Free energy of the spin-½ XYZ model on the triangular lattice with two types of bond at T = 10

The infinite triangular lattice has sites A and B in each cell (x,y). With a bare letter meaning cell 0, the bonds of type 1 are the translates of A–A(0,1), A–B, A–B(−1,0), A–B(0,−1) and A–B(−1,−1); those of type 2 are the translates of B–B(0,1). Each site has Pauli matrices X, Y, Z, and H is the sum of −XᵢXⱼ + 2 YᵢYⱼ − 3 ZᵢZⱼ over bonds of type 1 and −(1/2) XᵢXⱼ + YᵢYⱼ − (3/2) ZᵢZⱼ over bonds of type 2. Bound f = −T ln tr e^(−H/T) per site.

Bounds are rounded outwards (lower ones down, upper ones up). Gaps and their scale Δ come from the printed numbers, and Δ is rounded up.

Cover the lattice with copies of a tile of N sites. The product of their Gibbs states gives Nf ≤ −T ln tr e^(−H_tile/T) + ⟨cut bonds⟩ (Gibbs–Bogoliubov). For a lower bound, put bonds related by H's symmetries in one class, and divide each coupling in the tile by the share of its class that the tiles keep. H is then the mean of that tiling's symmetric images, and as f is concave in H, Nf is at least the scaled tile's free energy.

The tile 1 = A, 2 = B has these levels.
even number of ↓: on ↑↑, ↓↓, [−3, −3; −3, −3] gives −6, 0
odd number of ↓: on ↑↓, ↓↑, [3, 1; 1, 3] gives 2, 4
The trace is e^(3/5) + 1 + e^(−1/5) + e^(−2/5) ≈ 4.3112, and the cut bonds average zero, so f ≤ −7.3060. It lacks a class of bond, and so gives no lower bound.

The tile 1 = B(−1,0), 2 = A, 3 = B, 4 = A(0,1), repeated by (2,0) and (1,1), has these levels.
even number of ↓: −7 − √129, −3 − 3√17, 2 (×2), 4, −7 + √129, −3 + 3√17, 12
odd number of ↓: −1 − √41, 2 − 2√17, −6, 0, 2 (×2), −1 + √41, 2 + 2√17
The trace is e^(1.84) + e^(1.54) + e^(0.74) + e^(0.62) + e^(3/5) + … ≈ 23.933, so f ≤ −7.9381.

These are the bounds from the tiles found to keep the most squared coupling, with times that leave out that search.
N | bonds kept | f ≥ | f ≤ | time
2 | 1 of 6 | – | −7.3060 | <0.01 s
4 | 5 of 12 | – | −7.9381 | <0.01 s
6 | 9 of 18 | −11.0208 | −8.0366 | 0.02 s
8 | 14 of 24 | −10.6303 | −8.2050 | 0.05 s
10 | 19 of 30 | −10.4101 | −8.3106 | 0.6 s

Now order the sites by y, then x, then letter. Give each a shield, a few earlier sites, and let h be its bonds to earlier sites. By strong subadditivity, f is at least the mean over sites of ⟨h⟩ − T[S(site and shield) − S(shield)]. Each term alone is at least −T ln λmax(R), where R is e^(−h/T) traced over the site.
A has the earlier neighbours B(−1,0), B(0,−1), A(0,−1), B(−1,−1), and R spans 2.000 to 4.049. Its shield then grows by B(1,−1).
B has the earlier neighbours A, B(0,−1), and R has eigenvalues 2.041, 2.156, 2.259, 2.321. Its shield then grows by B(1,−1), B(−1,0), A(1,−1).
So −5 ln(4.049 × 2.321) gives f ≥ −11.21. The Markov entropy decomposition instead minimizes that mean over density matrices that agree wherever their images under H's symmetries overlap, with shields grown to k sites. Its gap to the best tiling's f ≤ −8.3106 is given relative to Δ = 2.59, the most that the best lower bound lets f lie below −T ln 2.
k | unknown averages | f ≥ | gap/Δ | time
2 | 114 | −9.8904 | 61% | 0.3 s
3 | 138 | −9.8484 | 59% | 0.2 s
4 | 198 | −9.6503 | 52% | 0.4 s
5 | 918 | −9.5116 | 46% | 7 s

These are some uncertified averages in the density matrices that attain those bounds.
average | k = 2 | k = 3 | k = 5
⟨XX⟩ on A, A(0,1) | 0.124 | 0.118 | 0.126
⟨YY⟩ on A, A(0,1) | −0.111 | −0.109 | −0.121
⟨ZZ⟩ on A, A(0,1) | 0.635 | 0.644 | 0.644
⟨XX⟩ on A, B | 0.136 | 0.122 | 0.116
⟨YY⟩ on A, B | −0.146 | −0.135 | −0.120
⟨ZZ⟩ on A, B | 0.614 | 0.615 | 0.619
⟨XX⟩ on B, B(0,1) | 0.068 | 0.056 | 0.065
⟨YY⟩ on B, B(0,1) | −0.047 | −0.035 | −0.047
⟨ZZ⟩ on B, B(0,1) | 0.524 | 0.520 | 0.530

With translations as the only lattice symmetry, k = 4 gives −9.6878. For comparison, the high-temperature series −T ln 2 − (147/8)T⁻¹ − (363/8)T⁻² − (255/64)T⁻³ is no bound. It is set beside the bounds on f here.
T | k = 4 ≥ | tiles ≤ | series
40 | −28.284 | −28.034 | −28.214
20 | −15.058 | −14.508 | −14.896
10 | −9.651 | −8.310 | −9.227
5 | −8.768 | −6.226 | −8.988
5/2 | −8.837 | −5.870 | −16.598